Keeping one direction of a positive remainder for a quadratic-plus-quartic potential on the line

(a) A particle on the line has H = −d²/dx² + V with V = 4x⁴ − x²/4 (ħ²/2m = 1). E₀ is its lowest energy. Compare V with a solvable potential, then improve that bound by the Cauchy–Schwarz inequality.
(b) As in (a), with V = 4x⁴ − 2x².
(c) As in (a), with V = 4x⁴ − 9x².

Bounds are rounded outwards (lower ones down, upper ones up). Percentages come from the rounded numbers as printed.

(a) The ground state has no node, so work among even states. By symmetry all formulas are written for x > 0.

With the harmonic potential V₀ = 9x², H₀ has levels eₙ = 3(4n + 1). It has φ = e^(−3x²/2) at energy e₀ = 3 and a gap Δ = 12 above it. The remainder P = V − V₀ + 43/8 is nonnegative,
  V − V₀ + 43/8 = 4x⁴ − 37x²/4 + 43/8 = 4(x² − 37/32)² + 7/256 ≥ 0
and dropping it gives E₀ ≥ 3 − 43/8 = −19/8.

Keep instead P ≥ |Pφ⟩⟨Pφ|/⟨P⟩ and H₀ ≥ e₀ + Δ(1 − |φ⟩⟨φ|). Their sum exceeds e₀ by at least the lower eigenvalue δ of a 2 × 2 matrix on the span of φ and Pφ, with trace Δ + ⟨P²⟩/⟨P⟩ and determinant Δ⟨P⟩. Averaging over the normalized φ², ⟨xⁿ⁺²⟩/⟨xⁿ⟩ = (n + 1)/6, so ⟨x²⟩ = 1/6, ⟨x⁴⟩ = 1/12, ⟨x⁶⟩ = 5/72 and ⟨x⁸⟩ = 35/432. Then
  ⟨P⟩ = ⟨4x⁴ − 37x²/4 + 43/8⟩ = 1/3 − 37/24 + 43/8 = 25/6
  ⟨P²⟩ = ⟨16x⁸ − 74x⁶ + 2057x⁴/16 − 1591x²/16 + 1849/64⟩ = 35/27 − 185/36 + 2057/192 − 1591/96 + 1849/64 = 16579/864
  trace = 12 + (16579/864)/(25/6) = 59779/3600 and determinant = 50
so E₀ ≥ −19/8 + δ = −19/8 + 59779/7200 − √((59779/7200)² − 50) > 1.5763. From above, φ itself gives E₀ ≤ −19/8 + 25/6 = 43/24 < 1.7917.

Take ψ = (1 + x²)φ with φ = e^(−7x²/4), so that ψ′/φ = −7x³/2 − 3x/2. Averaging over the normalized φ², ⟨xⁿ⁺²⟩/⟨xⁿ⟩ = (n + 1)/7, so ⟨x²⟩ = 1/7, ⟨x⁴⟩ = 3/49, ⟨x⁶⟩ = 15/343 and ⟨x⁸⟩ = 15/343. Then
  norm = ⟨x⁴ + 2x² + 1⟩ = 3/49 + 2/7 + 1 = 66/49
  kinetic = ⟨49x⁶/4 + 21x⁴/2 + 9x²/4⟩ = 15/28 + 9/14 + 9/28 = 3/2
  potential = ⟨4x⁸ + 31x⁶/4 + 7x⁴/2 − x²/4⟩ = 60/343 + 465/1372 + 3/14 − 1/28 = 475/686
and E₀ ≤ (3/2 + 475/686)/(66/49) = 376/231 < 1.6278.

So 1.5763 ≤ E₀ ≤ 1.6278, a gap of 3.2% of the zero-point energy (1.63). Numerically (uncertified) E₀ ≈ 1.62566. On the same scale the lower bounds −2.3750 and 1.5763 miss it by 245% and 3.0%, and the upper bounds 1.7917 and 1.6278 by 10% and 0.13%. The projection recovers 99% of what dropping P lost.

(b) With the harmonic potential V₀ = 49x²/9, H₀ has levels eₙ = (7/3)(4n + 1). It has φ = e^(−7x²/6) at energy e₀ = 7/3 and a gap Δ = 28/3 above it. The remainder P = V − V₀ + 7/2 is nonnegative,
  V − V₀ + 7/2 = 4x⁴ − 67x²/9 + 7/2 = 4(x² − 67/72)² + 47/1296 ≥ 0
and dropping it gives E₀ ≥ 7/3 − 7/2 = −7/6.

Averaging over the normalized φ², ⟨xⁿ⁺²⟩/⟨xⁿ⟩ = 3(n + 1)/14, so ⟨x²⟩ = 3/14, ⟨x⁴⟩ = 27/196, ⟨x⁶⟩ = 405/2744 and ⟨x⁸⟩ = 1215/5488. Then
  ⟨P⟩ = ⟨4x⁴ − 67x²/9 + 7/2⟩ = 27/49 − 67/42 + 7/2 = 361/147
  ⟨P²⟩ = ⟨16x⁸ − 536x⁶/9 + 6757x⁴/81 − 469x²/9 + 49/4⟩ = 1215/343 − 3015/343 + 6757/588 − 67/6 + 49/4 = 15079/2058
  trace = 28/3 + (15079/2058)/(361/147) = 186749/15162 and determinant = 1444/63
so E₀ ≥ −7/6 + δ = −7/6 + 186749/30324 − √((186749/30324)² − 1444/63) > 1.118. From above, φ itself gives E₀ ≤ −7/6 + 361/147 = 379/294 < 1.290.

Take ψ = (1 + x²)φ with φ = e^(−3x²/2), so that ψ′/φ = −3x³ − x. Averaging over the normalized φ², ⟨xⁿ⁺²⟩/⟨xⁿ⟩ = (n + 1)/6, so ⟨x²⟩ = 1/6, ⟨x⁴⟩ = 1/12, ⟨x⁶⟩ = 5/72 and ⟨x⁸⟩ = 35/432. Then
  norm = ⟨x⁴ + 2x² + 1⟩ = 1/12 + 1/3 + 1 = 17/12
  kinetic = ⟨9x⁶ + 6x⁴ + x²⟩ = 5/8 + 1/2 + 1/6 = 31/24
  potential = ⟨4x⁸ + 6x⁶ − 2x²⟩ = 35/108 + 5/12 − 1/3 = 11/27
and E₀ ≤ (31/24 + 11/27)/(17/12) = 367/306 < 1.200.

So 1.118 ≤ E₀ ≤ 1.200, a gap of 5.7% of the zero-point energy (1.44). Numerically (uncertified) E₀ ≈ 1.1879. On the same scale the lower bounds −1.167 and 1.118 miss it by 164% and 4.9%, and the upper bounds 1.290 and 1.200 by 7.1% and 0.84%. The projection recovers 97% of what dropping P lost.

(c) With the harmonic potential V₀ = 9x²/4, H₀ has levels eₙ = (3/2)(4n + 1). It has φ = e^(−3x²/4) at energy e₀ = 3/2 and a gap Δ = 6 above it. The remainder P = V − V₀ + 8 is nonnegative,
  V − V₀ + 8 = 4x⁴ − 45x²/4 + 8 = 4(x² − 45/32)² + 23/256 ≥ 0
and dropping it gives E₀ ≥ 3/2 − 8 = −13/2.

Averaging over the normalized φ², ⟨xⁿ⁺²⟩/⟨xⁿ⟩ = (n + 1)/3, so ⟨x²⟩ = 1/3, ⟨x⁴⟩ = 1/3, ⟨x⁶⟩ = 5/9 and ⟨x⁸⟩ = 35/27. Then
  ⟨P⟩ = ⟨4x⁴ − 45x²/4 + 8⟩ = 4/3 − 15/4 + 8 = 67/12
  ⟨P²⟩ = ⟨16x⁸ − 90x⁶ + 3049x⁴/16 − 180x² + 64⟩ = 560/27 − 50 + 3049/48 − 60 + 64 = 16529/432
  trace = 6 + (16529/432)/(67/12) = 31001/2412 and determinant = 67/2
so E₀ ≥ −13/2 + δ = −13/2 + 31001/4824 − √((31001/4824)² − 67/2) > −2.87. From above, φ itself gives E₀ ≤ −13/2 + 67/12 = −11/12 < −0.91.

Take ψ = (1 + 2x²)φ with φ = e^(−x²), so that ψ′/φ = 2x − 4x³. Averaging over the normalized φ², ⟨xⁿ⁺²⟩/⟨xⁿ⟩ = (n + 1)/4, so ⟨x²⟩ = 1/4, ⟨x⁴⟩ = 3/16, ⟨x⁶⟩ = 15/64 and ⟨x⁸⟩ = 105/256. Then
  norm = ⟨4x⁴ + 4x² + 1⟩ = 3/4 + 1 + 1 = 11/4
  kinetic = ⟨16x⁶ − 16x⁴ + 4x²⟩ = 15/4 − 3 + 1 = 7/4
  potential = ⟨16x⁸ − 20x⁶ − 32x⁴ − 9x²⟩ = 105/16 − 75/16 − 6 − 9/4 = −51/8
and E₀ ≤ (7/4 − 51/8)/(11/4) = −37/22 < −1.68.

So −2.87 ≤ E₀ ≤ −1.68, a gap of 37% of the zero-point energy (3.20). Numerically (uncertified) E₀ ≈ −1.858. On the same scale the lower bounds −6.50 and −2.87 miss it by 145% and 32%, and the upper bounds −0.91 and −1.68 by 30% and 5.6%. The projection recovers 78% of what dropping P lost.